31 + 4 unequal charges on the sphere S³ with the Coulomb repulsion 1/r

35 classical particles lie on the unit sphere in ℝ⁴: 31 of kind A with charge q = 1 and 4 of kind B with charge q = 2. A pair at chord distance r has the energy qq′ times 1/r. Enclose the lowest total energy E₀.

Bounds are rounded outwards (lower ones down, upper ones up). Unless stated otherwise, gaps come from the printed bounds.

With t = x·y = 1 − r²/2, two unit charges have f(t) = 1/(2 − 2t)^(1/2). The zonal polynomials of S³ are P₁ = t, P₂ = (4t² − 1)/3, P₃ = 2t³ − t, P₄ = (16t⁴ − 12t² + 1)/5, … By the addition theorem, Σ_ij z_i z_j P_k(t_ij) ≥ 0 for any weights z.

First take z = q. Then any h = Σ c_k P_k ≤ f with c₁, c₂, … ≥ 0 gives E₀ ≥ [1521c₀ − 47h(1)]/2, as Σq = 39 and Σq² = 47. That is the Delsarte–Yudin problem for M = 1521/47 ≈ 32.362 equal particles. If their low multipoles vanished, a particle's partners would have Σ t^j = M⟨t^j⟩ − 1, with the uniform average ⟨t^j⟩, that is −1, 7.0904, −1, 3.0452, −1, 1.5283, … The best h of degree m touches f at the nodes t of their Gauss or Radau rule, with weights w, and proves 23.5 Σ w f. The table uses the unrounded t and w.
m | t (w) | f(t) | lower bound
1 | −0.032 (31.36) | 0.6961 | 513.0
2 | −1 (6.07), 0.201 (25.29) | 0.5000, 0.7909 | 541.3
3 | −0.530 (14.92), 0.420 (16.44) | 0.5717, 0.9286 | 559.20
4 | −1 (2.03), −0.332 (16.41), 0.501 (12.92) | 0.5000, 0.6126, 1.001 | 564.23
5 | −0.751 (6.47), −0.131 (14.52), 0.555 (10.37) | 0.5344, 0.6650, 1.060 | 566.49
6 | −1 (0.45), −0.693 (6.96), −0.099 (13.87), 0.560 (10.08) | 0.5000, 0.5435, 0.6744, 1.066 | 566.65

A single h touches f at the same t for all pairs, whatever their charges. Instead give pairs of the kinds a and b their own h_ab = c_ab + Σ G_k[a, b] P_k ≤ f. If the matrices G_k are positive semidefinite, each multipole term T_k = ½ Σ_ij q_i q_j G_k[a_i, a_j] P_k(t_ij) is nonnegative, and E is a constant plus Σ_pairs qq′(f − h_ab) + Σ T_k. A certificate of degree 4, checked in interval arithmetic, is
h_AA = 0.80168 + 0.5235 P₁ + 0.3459 P₂ + 0.1972 P₃ + 0.073 P₄
h_AB = 0.79798 + 0.5031 P₁ + 0.3149 P₂ + 0.1609 P₃ + 0.051 P₄
h_BB = 0.79309 + 0.4835 P₁ + 0.2868 P₂ + 0.1321 P₃ + 0.0357 P₄
The G_k pass an exact positivity test, with determinants 2.6×10⁻⁶, 4.2×10⁻⁵, 0.00016, 5.1×10⁻⁶. The constant is qq′c_ab for each pair, less ½q² Σ_k G_k[a, a] for each particle:
E₀ ≥ 465 × 0.80168 + 248 × 0.79798 + 24 × 0.79309 − 15.5 × 1.1396 − 8 × 0.9381 = 564.5458.

Semidefinite programs give the best certificates. The middle columns are the dual optimum's nearest shell with at least 0.05 partners, as t (partners), and are uncertified.
degree | A around A | A around B | B around B | lower bound | seconds
1 | −0.021 (30) | −0.048 (31) | −0.076 (3) | 513.0 | 0.05
2 | 0.217 (24.38) | 0.175 (24.09) | 0.131 (3) | 541.4 | 0.1
4 | 0.534 (12.01) | 0.446 (13.61) | 0.355 (1.46) | 564.58 | 0.1
5 | 0.599 (9.16) | 0.479 (12.23) | 0.361 (1.23) | 567.064 | 0.1
7 | 0.607 (8.58) | 0.502 (11.55) | 0.393 (0.88) | 567.460 | 0.2
12 | 0.611 (8.57) | 0.501 (10.47) | 0.392 (1.68) | 567.507 | 0.4
20 | 0.611 (8.58) | 0.501 (10.41) | 0.393 (1.7) | 567.508 | 0.9

The best of 800 numerical descents has its nearest pairs in these ranges (up to four in a row).
pairs | t (partners) | energy of all such pairs
A around A | 0.7 to 0.43 (8.45), 0.35 (0.26), 0.28 to −0.98 (21.29) | 364.734
A around B | 0.55 to 0.46 (10), −0.01 to −0.28 (13), −0.44 (1), −0.54 (1) | 183.985
B around B | 0.42 (1), 0.29 (1), −0.3 (1) | 19.080
So 567.508 ≤ E₀ ≤ 567.799. Relative to the correlation energy (the 57.79 saved over random positions), the gap is 2.0% with a single h of degree 6, and with matrices 95% at degree 1, 46% at 2, 5.6% at 4, 1.3% at 5, 0.59% at 7, 0.51% at 12 and 0.50% at 20.

From unrounded values, the last gap comes from f − h on AA pairs (46%), T₇ (10%), T₆ (10%), T₁₀ (6%) and other terms, each no larger (28% in all). In the degree-20 certificate, the top eigenvectors of G₁, G₂, …, times the charges, weight a B 1.89, 1.74, 1.52, 1.21, 0.78, −0.04 times as much as an A, against the charge ratio 2.